Two-dimensional H in a strip of width 1.5: bounding the mean square of z from both sides by a moment bootstrap

An electron moves in the xz plane at distance r from a nucleus of charge 1 fixed at the origin. A hard wall confines it to −0.5 ≤ z ≤ 1. E is the ground-state energy. In atomic units
  H = −∇²/2 + V, with V = −1/r.
Take it as known from a trial state that E ≤ −0.86726. The trial state's other means are not bounds, however. The task is to bound the mean square of z in the exact state, without a basis set.

The configurations are |z| ≤ r with −0.5 ≤ z ≤ 1. The lowest state is unique and has no nodes, so it is a function of r and z. With Δ = ∇²,
  |∇r|² = 1, |∇z|² = 1, ∇r·∇z = z/r, Δr = 1/r, Δz = 0.
The quantity to bound is the mean of O = z². In the trial state, which comes from a large variational calculation, this mean is about 0.080 (computed).

Let ψ be the lowest state, ⟨X⟩ the mean of X with weight |ψ|², and g = ∇ ln ψ. For any function f, ⟨f(H − E)⟩ = 0, which after integrating by parts reads
  ⟨f|g|²/2 + f(V − E) − Δf/4⟩ = 0.
For any vector field Y, integrating by parts gives
  ⟨Y·g + div Y/2⟩ = 0,
where div(h∇v) = ∇h·∇v + hΔv. Here Y and ∇f must stay bounded near the charges, have no jumps, and grow at most like a power, so that no boundary term is left. The bootstrap keeps a few of these identities, forgets that they come from a wave function, and allows any probability distribution of the configuration and of g that satisfies them. The bound is the most extreme mean of any allowed distribution. An identity that this distribution already satisfies can't improve it alone. One that it violates may not either, if other distributions tie with it. To prove a bound, add the identities with multipliers, so that f and Y become sums. Completing the square in g gives
  ⟨f(V − E) − Δf/4 + div Y/2 − |Y|²/(2f)⟩ ≤ 0, provided that f ≥ 0.
As f ≥ 0, this stays true with E raised to −0.86726. Call the function in these brackets U. Then if O + U ≥ C everywhere, ⟨O⟩ ≥ C, and if O − U ≤ C everywhere, ⟨O⟩ ≤ C. “Proved” means that this was verified rigorously for all configurations by Bernstein subdivision. Proved bounds are rounded outwards. Limits are for ε → 0⁺, and a vanishing probability can still add to a mean that is large there. The distributions are rounded, so they meet even the kept identities only to within about 3% of their terms.

Each round scans a list of 26 simple identities (27 for the upper bound) for single additions, taking each f with its matching Y. It also looks for groups, by adding all the identities up to some degree and, if they gain, dropping the least useful in turn. It sets aside additions that gain too little, are numerically doubtful, or would bring more than 6 new identities or 14 in all. Of the rest it keeps the one with the largest estimate of ln(old gap/new gap)/(n + 1), even if another has a better bound. Here n is the number of identities added, and the gap is to the trial state's mean of O. Any other additions shown are picked afterwards, and only if their bounds are worse and don't nearly tie.

First the lower bound. Start with (1) and (2):
  (1) f = 1: ⟨|g|²⟩/2 − ⟨1/r⟩ − E = 0.
  (2) Y = ∇r: ⟨∇r·g⟩ + ⟨1/r⟩/2 = 0.
These alone give nothing beyond the range of O itself (computed).

Round 1. Some of the candidate identities:
  (3) Y = z∇z: ⟨z∇z·g⟩ + 1/2 = 0.
  (4) Y = ∇z: ⟨∇z·g⟩ = 0.
  (5) f = r: ⟨r|g|²⟩/2 − ⟨1/r⟩/4 − 1 − E⟨r⟩ = 0.
  (6) Y = r∇r: ⟨r∇r·g⟩ + 1 = 0.
  (7) f = z²: ⟨z²|g|²⟩/2 − 1/2 − ⟨z²/r⟩ − E⟨z²⟩ = 0.
  (8) Y = z²∇r: ⟨z²∇r·g⟩ + 3⟨z²/r⟩/2 = 0.
Adding identities to those kept so far would give (computed):
  (3): ⟨O⟩ ≥ 0.020
  (4): no gain (meaning under about 1% of what is left to gain)
  (5) and (6): no gain
  (7) and (8): no gain
Keep (3). With f = 0.009 and Y = 0.02∇r + 0.07z∇z, ⟨O⟩ ≥ 0.02 is proved.

Round 2. Some of the candidate identities:
  (9) Y = rz∇z: ⟨rz∇z·g⟩ + ⟨r⟩/2 + ⟨z²/r⟩/2 = 0.
  (10) f = r²: ⟨r²|g|²⟩/2 − 1 − ⟨r⟩ − E⟨r²⟩ = 0.
  (11) f = z: ⟨z|g|²⟩/2 − ⟨z/r⟩ − E⟨z⟩ = 0.
  (12) Y = z∇r: ⟨z∇r·g⟩ + ⟨z/r⟩ = 0.
Adding identities to those kept so far would give (computed):
  (5), (9) and (10): ⟨O⟩ ≥ 0.036
  (5) and (6): no gain
  (4): no gain
  (11) and (12): no gain
Keep (5), (9) and (10). Leaving one of them out would give, for example (computed):
  (5) and (9) alone: no gain
  (5) and (10) alone: ⟨O⟩ ≥ 0.029
With f = 0.0225 − 0.024r + 0.02r² and Y = 0.033∇r + (0.09z + 0.07rz)∇z, ⟨O⟩ ≥ 0.034 is proved.
One more round was tried, but did not end in a better proved bound.

Now the upper bound. Start with (1) and (2).
These alone give nothing beyond the range of O itself (computed).

Round 1. Some of the candidate identities:
  (13) Y = r∇z: ⟨r∇z·g⟩ + ⟨z/r⟩/2 = 0.
  (14) Y = z²∇z: ⟨z²∇z·g⟩ + ⟨z⟩ = 0.
Adding identities to those kept so far would give (computed):
  (4): no gain
  (5) and (6): no gain
  (3), (5), (8), (11), (13) and (14): ⟨O⟩ ≤ 0.56
  (8): no gain
Keep (3), (5), (8), (11), (13) and (14). Leaving one of them out would give, for example (computed):
  (3), (5), (8), (11) and (13) alone: ⟨O⟩ ≤ 0.68
  (3), (5), (11), (13) and (14) alone: ⟨O⟩ ≤ 0.72
With f = 0.02 + 0.2r + 0.14z and Y = (0.16 + 0.4z²)∇r + (−0.2r − 0.3z + 0.35z²)∇z, ⟨O⟩ ≤ 0.58 is proved.

Round 2. Some of the candidate identities:
  (15) f = rz: ⟨rz|g|²⟩/2 − 3⟨z/r⟩/4 − ⟨z⟩ − E⟨rz⟩ = 0.
  (16) Y = rz∇r: ⟨rz∇r·g⟩ + 3⟨z⟩/2 = 0.
  (17) Y = z³∇z: ⟨z³∇z·g⟩ + 3⟨z²⟩/2 = 0.
Adding identities to those kept so far would give (computed):
  (6): ⟨O⟩ ≤ 0.52
  (15) and (16): ⟨O⟩ ≤ 0.55
  (12): ⟨O⟩ ≤ 0.55
  (4): no gain
  (17): ⟨O⟩ ≤ 0.35
Keep (17). With f = 0.056 + 0.02r + 0.12z and Y = (0.13 − 0.05z²)∇r + (0.02r − 0.47z − 0.3z² + z³)∇z, ⟨O⟩ ≤ 0.35 is proved.
One more round was tried, but did not end in a better proved bound.

Together, 0.034 ≤ ⟨O⟩ ≤ 0.35.